A moment bootstrap for the attractive Hubbard model on the rectangular lattice at n = 1

Spin-½ electrons move on an infinite two-dimensional lattice. The bond vectors, in the lattice basis, are of two types:
  α (chains): (1,0), with t = 1
  β (between chains): (0,1), with t = 0.3
Each site has four bonds.

  H = −Σ_bonds t T_ij + Σ_sites (U/2) q_i²,

with T_ij = Σ_σ (c†_iσ c_jσ + h.c.) and q_i = n_i − 1. Here U = −4. There is n = 1 electron per site, and e is the ground-state energy per site. Which families of operators raise the lower bound on e most?

Bounds on e are rounded outwards (lower ones down, upper ones up). Gaps and percentages come from the rounded bounds.

For any operators O_a, the matrix ⟨O_a† O_b⟩ is positive semidefinite. The expectation values (moments) of a ground state averaged over the symmetries of H, particle–hole included, obey this. So the least energy of all symmetric moments that do, and that have the given density, is a lower bound, which a sum of squares certifies. Sites are named by position, so 10 is the site at (1,0). The equation of motion
  [c↑(11), H] = −[c↑(01) + c↑(21)] − 0.3 [c↑(10) + c↑(12)] − 4(n↓(11) − ½) c↑(11)
suggests which O to try.

Positive density matrices on single bonds, kept throughout, give e ≥ −3.7857. At that optimum the amplitudes g = ⟨c†_i↑ c_j↑⟩ around a site have Σg² = 4 × 0.4667² ≈ 0.871, above Pauli's limit ⟨n↑⟩(1 − ⟨n↑⟩) = 0.500 × 0.500 ≈ 0.250. Operators are taken from windows: those of radius 0 to 2, counted in bonds, around the sites 00 10 20 hold 3, 11 and 23 sites. Taking as O every c_i and c†_i in the largest window gives −3.1260. That optimum has Σg² = 2 × 0.305² + 2 × 0.095² ≈ 0.204. The site is empty, spin up, spin down or doubly occupied with probabilities 0.448, 0.052, 0.052 and 0.448, for which Cauchy–Schwarz allows 0.052(√0.448 + √0.448)² ≈ 0.093, so no state has these moments. Adding b_iσ = (2n_i,−σ − 1)c_iσ gives −2.7131. With windows of radius 0, 1 and 2 this bound is −3.2488, −2.7280 and −2.7131.

Upper bounds come from trial states. Uncorrelated sites, filled at random so as to minimize just the on-site terms, have energy −2. A BCS state (on-site pair amplitudes up to 0.38) gives e ≤ −2.4982. Separate strips holding 3/4 of the bonds, in matrix-product states of bond dimension 120, give e ≤ −2.5806. A gap is the distance from a lower bound to −2.5806, relative to the energy −2 + 2.5806 = 0.5806 gained over the uncorrelated sites.

Each round now tries every remaining family and keeps the best. One-site operators fill the window of radius 2, and the others that of radius 1, which has 14 bonds. Here a pair i, j is a bond; a triple i, j, k is any three connected sites; l is two bonds from i; S is the spin. Adjoints and all spin components are included. The 4-site ρ is the density matrix of the sites 00 01 10 11. A ground state also has ⟨[H, O]⟩ = 0, which is tried for number-conserving O of low degree whose equation needs no new moments. Trials above a size limit were skipped. Each entry is the rise of the rounded lower bound, in percent of the distance 0.1325 from −2.7131 to the upper bound, and 0 stands for anything under 0.05.
family | new moments at first | round 1 | round 2 | round 3 | round 4
{n_i, n_i², S_i, c†_i c_j} | 157 | 0 | 0 | 5.3 | kept
{c_i c_i, c_i c_j} | 58 | 0 | 0 | 3.7 | not tried
q_i c_j | 76 | 11.6 | 10.7 | not tried | not tried
S_i c_j | 98 | 17.5 | kept | kept | kept
c†_i c_j c_j | 75 | 6.7 | 6.3 | not tried | not tried
S_i S_j | 48 | 0 | 0 | 0 | not tried
q_i q_j | 20 | 0 | 0 | 0 | not tried
{c†_i b_j, b†_i b_j} | 258 | 0 | 0 | not tried | not tried
c†_i c_j c_k | 1096 | 6.2 | 15.5 | kept | kept
c†_i c_l | 140 | 0 | 0 | 0 | not tried
S_i c_l | 178 | 3.8 | 11.5 | not tried | not tried
4-site ρ | 160 | 0 | 0 | not tried | not tried
⟨[H, O]⟩ = 0 | 0 | no equations | no equations | 4.7 | 1.4
Once S_i c_j is in, the gain from c†_i c_j c_k grows from 6.2% to 15.5%. Once S_i c_j is in, the gain from S_i c_l grows from 3.8% to 11.5%. Most of what ⟨[H, O]⟩ = 0 offered in round 3 is also supplied by {n_i, n_i², S_i, c†_i c_j}.

In the ladder each row adds to those above it. The last columns are some uncertified means at one optimum. Sums and limits use their unrounded values.
added | moments | largest matrix | seconds for this solve alone | lower bound | gap | q_i² | T_ij on α | T_ij on β | S_i·S_j on α | S_i·S_j on β | Σg² | its Cauchy–Schwarz limit
bonds only | 13 | 4 | <0.1 | −3.7857 | 208% | 0.679 | 1.867 | 1.867 | −0.240 | −0.240 | 0.871 | 0.218
c_i | 22 | 23 | <0.1 | −3.1260 | 94% | 0.896 | 1.220 | 0.378 | −0.078 | −0.026 | 0.204 | 0.093
b_i | 44 | 46 | <0.1 | −2.7131 | 23% | 0.814 | 1.019 | 0.217 | −0.091 | −0.032 | 0.136 | 0.151
S_i c_j | 142 | 74 | 0.1 | −2.6899 | 19% | 0.796 | 1.027 | 0.234 | −0.056 | −0.003 | 0.139 | 0.162
c†_i c_j c_k | 1515 | 242 | 8 | −2.6693 | 15% | 0.797 | 1.007 | 0.231 | −0.060 | −0.003 | 0.133 | 0.162
{n_i, n_i², S_i, c†_i c_j} | 1595 | 242 | 10 | −2.6623 | 14% | 0.795 | 1.003 | 0.229 | −0.061 | −0.003 | 0.132 | 0.163
⟨[H, O]⟩ = 0 | 1595 | 242 | 9 | −2.6604 | 14% | 0.784 | 1.024 | 0.230 | −0.064 | −0.004 | 0.138 | 0.169
A spin with four neighbours has Σ_j S_i·S_j ≥ −1.5. In the row 'c_i', a site holds a spin with probability 0.104, which allows −0.156, yet the sum is −0.207. The later rows respect this to 0.01.

From the bound −2.6604 after round 4, leaving out c_i costs 0.0770; b_i costs 0.0449; S_i c_j costs 0.0344; c†_i c_j c_k costs 0.0294; {n_i, n_i², S_i, c†_i c_j} costs 0.0027; ⟨[H, O]⟩ = 0 costs 0.0019.

The gap 0.0798 of the best bound splits among the terms of H by the difference of their uncertified means:
term | coefficient per site | mean in the bound | in the best trial state | part of the gap
q_i² | −2 | 0.7839 | 0.7989 | −0.0300
T_ij on α bonds | −1 | 1.0236 | 0.9633 | 0.0603
T_ij on β bonds | −0.3 | 0.2296 | 0.0652 | 0.0493
These approximate parts add up to 0.0796.

Result: −2.6604 ≤ e ≤ −2.5806, a gap of 14%. The best mean-field energy found, −2.4982, is too high by 0.0824 to 0.1622.